First hole band in a continuum model of twisted bilayer MoTe₂ at 2°

Take a moiré period of 10.1 nm and a mass of 0.6 mₑ, rounded so that a wave p = (h, j), in reciprocal vectors 60° apart, costs 33|p|² = 33(h² + hj + j²) meV. Summing over g = (1, 0), (−1, 1), (0, −1), and with illustrative couplings, one valley's holes see −10 Σ cos(g·r + 75°) in layer 1 and −10 Σ cos(g·r − 75°) in layer 2. Tunnelling out of layer 2 multiplies by −18 Σ exp(iq·r), over q = (−1/3, −1/3), (2/3, −1/3), (−1/3, 2/3). Bloch vector k has p = k + G + K in layer 1 and k + G − K in layer 2, with K = (1/3, 1/3). G is any reciprocal vector. With bands E₁(k) ≤ E₂(k) ≤ …, bound the first one's width W and the gap Δ = min E₂ − max E₁, and test whether the band is topological.

Bounds not marked as approximate are rounded outwards (lower ones down, upper ones up), scaled squared distances up and margins down. Percentages and bounds on W and Δ come from the printed numbers.

The potential is at least −21.3 and the tunnelling at most 54 in norm, so H ≥ 33|p|² − 75.3. Using that on the waves beyond a cutoff, in the Schur complement, gives a lower matrix to set against Ritz's. At Γ and ±K, combine each wave with its turns by 120°, which takes (1, 0) to (−1, 1), and by 240°, weighted by 1, ωᵐ and ω²ᵐ, with ω = exp(2πi/3). H conserves this rotation index m, and the waves with |p|² ≤ 1/3 give these small matrices:

k | m | layer: diagonal entry | size of coupling | lowest level ≤ | with more waves
Γ | 0 | 1: 11 − 10 cos 75° ≈ 8.412; 2: 11 − 10 cos 75° ≈ 8.412 | 36 | −27.58 | [−34.19, −34.18]
Γ | 1 | 1: 11 − 10 cos 195° ≈ 20.66; 2: 11 − 10 cos 195° ≈ 20.66 | 18 | 2.66 | [−12.94, −12.93]
Γ | 2 | 1: 11 − 10 cos 315° ≈ 3.93; 2: 11 − 10 cos 315° ≈ 3.93 | 18 | −14.07 | [−17.48, −17.47]
K | 0 | 1: 11 − 10 cos 75° ≈ 8.41; 2: 0 | 18√3 | −27.25 | [−35.73, −35.72]
K | 1 | 1: 11 − 10 cos 315° ≈ 3.93 | – | 3.93 | [−12.38, −12.37]
K | 2 | 1: 11 − 10 cos 195° ≈ 20.66 | – | 20.66 | [−9.16, −9.15]

Inversion with the layers swapped gives −K the levels of K, with the same m. In the whole zone |k| ≤ 1/√3, and one lower matrix serves for all levels below −11 if the omitted waves lie higher:

waves | omitted waves at least | upper − lower for E₁ and E₂ at the corners
24 | 33(√(13/3) − 1/√3)² − 75.3 ≈ −1 | up to about 21
42 | 33(√(19/3) − 1/√3)² − 75.3 ≈ 49 | up to about 0.097
72 | 33(√(31/3) − 1/√3)² − 75.3 ≈ 154 | up to about 0.00027

The symmetry k → −k, the rotations and a mirror with complex conjugation leave 1/12 of the zone, a triangle with corners Γ = (0, 0), M = (1/2, 0) and K = (1/3, 1/3). Cut it into cells, and let μ ≤ E₁ be the lower matrix's least eigenvalue. For any point c, μ − 33|k − c|² is concave in k, so its least value at the corners bounds the whole cell. With rounded entries, four triangles give E₁ ≥ −36.38:

corners | μ there | c | 33 × squared distance to c | least difference
Γ, (1/4, 0), (1/6, 1/6) | −34.19, −34.93, −35.10 | (0.12, 0.1) | 1.21, 0.46, 0.33 | −35.43
(1/6, 1/6), (1/3, 1/12), K | −35.10, −35.42, −35.73 | (0.29, 0.25) | 1.08, 0.75, 0.42 | −36.18
(1/4, 0), M, (1/6, 1/6) | −34.93, −35.57, −35.10 | (0.36, 0.07) | 0.82, 0.49, 0.93 | −36.06
(1/3, 1/12), M, K | −35.42, −35.57, −35.73 | (0.41, 0.18) | 0.75, 0.81, 0.59 | −36.38

From above, freeze each cell's lowest state at its centre. Its energy is convex in k, so the corners prove E₁ ≤ −33.45:

corners | frozen state's energy there
Γ, (1/4, 0), (1/12, 1/12) | −33.45, −34.29, −34.38
(1/12, 1/12), (1/4, 0), (1/6, 1/6) | −34.23, −34.64, −34.85
(1/6, 1/6), M, K | −34.38, −34.64, −34.92
(1/4, 0), M, (1/6, 1/6) | −34.65, −34.81, −34.51

E₂ is bounded from below like E₁, after adding to the lower matrix a large multiple of the projector on the centre's lowest state, which has rank one. Conversely, E₁ ≤ −35.72025 at K, E₁ ≥ −34.18864 at Γ and E₂ ≤ −17.47731 at Γ, so Δ ≤ 16.71133 and W ≥ 1.53161. The slack is the distance to that, as a share of it. Now bisect the worst cell repeatedly, each half keeping its parent's bound if that is better. Here the corner values and distances aren't rounded.

triangles, at most | min E₁ ≥ | max E₁ ≤ | min E₂ ≥ | W ≤ | slack | time
4 | −36.34 | −33.45 | −17.89 | 2.89 | 89% | 0.1 s
16 | −35.752 | −34.188 | −17.478 | 1.564 | 2.1% | 0.5 s
64 | −35.72030 | −34.18843 | −17.47743 | 1.53187 | 0.017% | 1.2 s

So 1.53161 ≤ W ≤ 1.53187 and 16.71100 ≤ Δ ≤ 16.71133 meV. The band is isolated, with Δ/W ≥ 10, and has m = 0, 0 and 0 at Γ, K and −K. Up to sign, their sum is the Chern number modulo 3, so that is a multiple of 3, perhaps zero.

As the bias (half of which is added to layer 1, and half taken from the last layer) varies from its 0 meV, these are the lowest state's m and the least margin by which it lies below the next:

bias | Γ | K | −K
0 | 0, by 16 | 0, by 23 | 0, by 23
5 | 0, by 16 | 0, by 24 | 0, by 22
15 | 0, by 15 | 0, by 26 | 0, by 19
40 | 0, by 12 | 0, by 28 | 0, by 13
80 | 0, by 7.0 | 0, by 26 | 0, by 7.6